Symmetry sectors of the t–J model on two triangles that share a side

The bonds ⟨ij⟩ are 1–2, 1–3, 2–3, 2–4, 3–4. N electrons, at most one to a site, hop with amplitude −t and interact by Σ J(Sᵢ·Sⱼ − nᵢnⱼ/4). Enclose the lowest eigenvalue E₀, and find its symmetry, for
  (a) N = 2; t = 3; J = 4
  (b) N = 2; t = −1 on 2–3 and 1 elsewhere; J = 1 on 2–3 and 2 elsewhere
  (c) N = 2; t = 1; J = 1
  (d) N = 2; t = −1; J = 1

Bounds are rounded outwards (lower ones down, upper ones up), and the distance from E₀ to the levels of any other sector is rounded down.

(a) Label an empty site 0, and order the creation operators by site, ↑ before ↓. A symmetry relabels them, and reordering gives a sign. Take Sᶻ = 0, which every multiplet has. Split the 12 states by their signs under the site swap (1 4)(2 3), the site swap (1 4) and ↑ ↔ ↓. In a sector, the amplitudes of a few configurations fix the rest, and each row below gives Hψ at one of them.

Sector (+ + +), on ↑↓00: one level, −3.

Sector (+ + −), on ↑↓00, ↑00↓, 0↑↓0: [[−7, −3, −3], [−12, 0, 0], [−12, 0, −4]]. Its characteristic polynomial is x³ + 11x² − 44x − 144. At x = −13.48 − u, it is −(u³ + 29.44u² + 204.5712u + 1.52…), which has no zero for u ≥ 0, and at x = −13.47 it has the other sign, about 0.52. So the lowest root lies between −13.48 and −13.47.

Sector (+ − +), on ↑↓00: one level, 3.

Sector (+ − −), on ↑↓00: one level, −1.

Sector (− + +), on ↑↓00, 0↑↓0: [[3, 3], [12, 0]]. Each diagonal entry, less the sizes of the rest of its row, gives the start of a Gershgorin disc: 0, −12. So no level is below −12.

Sector (− + −), on ↑↓00: one level, −1.

Sector (− − +), on ↑↓00, ↑00↓: [[−3, −3], [−12, 0]]. Gershgorin's discs start at −6, −12. So no level is below −12.

Sector (− − −), on ↑↓00: one level, −7.

So −13.48 ≤ E₀ ≤ −13.47, in sector (+ + −). Every level of the other sectors is at least 1.47 higher. Under ↑ ↔ ↓, total spin S has the sign (−1)^(N/2 − S), and only S = 0 and 1 occur. The spin is 0.

(b) Split the 12 states by their signs under the site swap (1 4)(2 3), the site swap (1 4) and ↑ ↔ ↓.

Sector (+ + +), on ↑↓00: one level, 1.

Sector (+ + −), on ↑↓00, ↑00↓, 0↑↓0: [[−1, −1, −1], [−4, 0, 0], [−4, 0, −1]]. Its polynomial is x³ + 2x² − 7x − 4. At x = −3.63 − u, it is −(u³ + 8.89u² + 18.0107u + 0.0683…), and at x = −3.62 it is about 0.11. So the lowest root lies between −3.63 and −3.62.

Sector (+ − +), on ↑↓00: one level, −1.

Sector (+ − −), on ↑↓00: one level, −3.

Sector (− + +), on ↑↓00, 0↑↓0: [[−1, 1], [4, 0]]. Its polynomial is x² + x − 4. The lowest root is −1/2 − √17/2 ≈ −2.5616.

Sector (− + −), on ↑↓00: one level, −3.

Sector (− − +), on ↑↓00, ↑00↓: [[1, −1], [−4, 0]]. Its polynomial is x² − x − 4. The lowest root is 1/2 − √17/2 ≈ −1.5616.

Sector (− − −), on ↑↓00: one level, −1.

So −3.63 ≤ E₀ ≤ −3.62, in sector (+ + −). Every level of the other sectors is at least 0.62 higher. The spin is 0.

(c) Split the 12 states by their signs under the site swap (1 4)(2 3), the site swap (1 4) and ↑ ↔ ↓.

Sector (+ + +), on ↑↓00: one level, −1.

Sector (+ + −), on ↑↓00, ↑00↓, 0↑↓0: [[−2, −1, −1], [−4, 0, 0], [−4, 0, −1]]. Its polynomial is x³ + 3x² − 6x − 4. At x = −4.21 − u, it is −(u³ + 9.63u² + 21.9123u + 0.186…), and at x = −4.2 it is 0.032. So the lowest root lies between −4.21 and −4.2.

Sector (+ − +), on ↑↓00: one level, 1.

Sector (+ − −), on ↑↓00: one level, 0.

Sector (− + +), on ↑↓00, 0↑↓0: [[1, 1], [4, 0]]. Gershgorin's discs start at 0, −4. So no level is below −4.

Sector (− + −), on ↑↓00: one level, 0.

Sector (− − +), on ↑↓00, ↑00↓: [[−1, −1], [−4, 0]]. Gershgorin's discs start at −2, −4. So no level is below −4.

Sector (− − −), on ↑↓00: one level, −2.

So −4.21 ≤ E₀ ≤ −4.2, in sector (+ + −). Every level of the other sectors is at least 0.20 higher. The spin is 0.

(d) Split the 12 states by their signs under the site swap (1 4)(2 3), the site swap (1 4) and ↑ ↔ ↓.

Sector (+ + +), on ↑↓00: one level, 1.

Sector (+ + −), on ↑↓00, ↑00↓, 0↑↓0: [[0, 1, 1], [4, 0, 0], [4, 0, −1]]. Its polynomial is x³ + x² − 8x − 4. At x = −3.15 − u, it is −(u³ + 8.45u² + 15.4675u + 0.133…), and at x = −3.14 it is about 0.020. So the lowest root lies between −3.15 and −3.14.

Sector (+ − +), on ↑↓00: one level, −1.

Sector (+ − −), on ↑↓00: one level, −2.

Sector (− + +), on ↑↓00, 0↑↓0: [[−1, −1], [−4, 0]]. Its polynomial is x² + x − 4. The lowest root is −1/2 − √17/2 ≈ −2.5616.

Sector (− + −), on ↑↓00: one level, −2.

Sector (− − +), on ↑↓00, ↑00↓: [[1, 1], [4, 0]]. Its polynomial is x² − x − 4. The lowest root is 1/2 − √17/2 ≈ −1.5616.

Sector (− − −), on ↑↓00: one level, 0.

So −3.15 ≤ E₀ ≤ −3.14, in sector (+ + −). Every level of the other sectors is at least 0.57 higher. The spin is 0.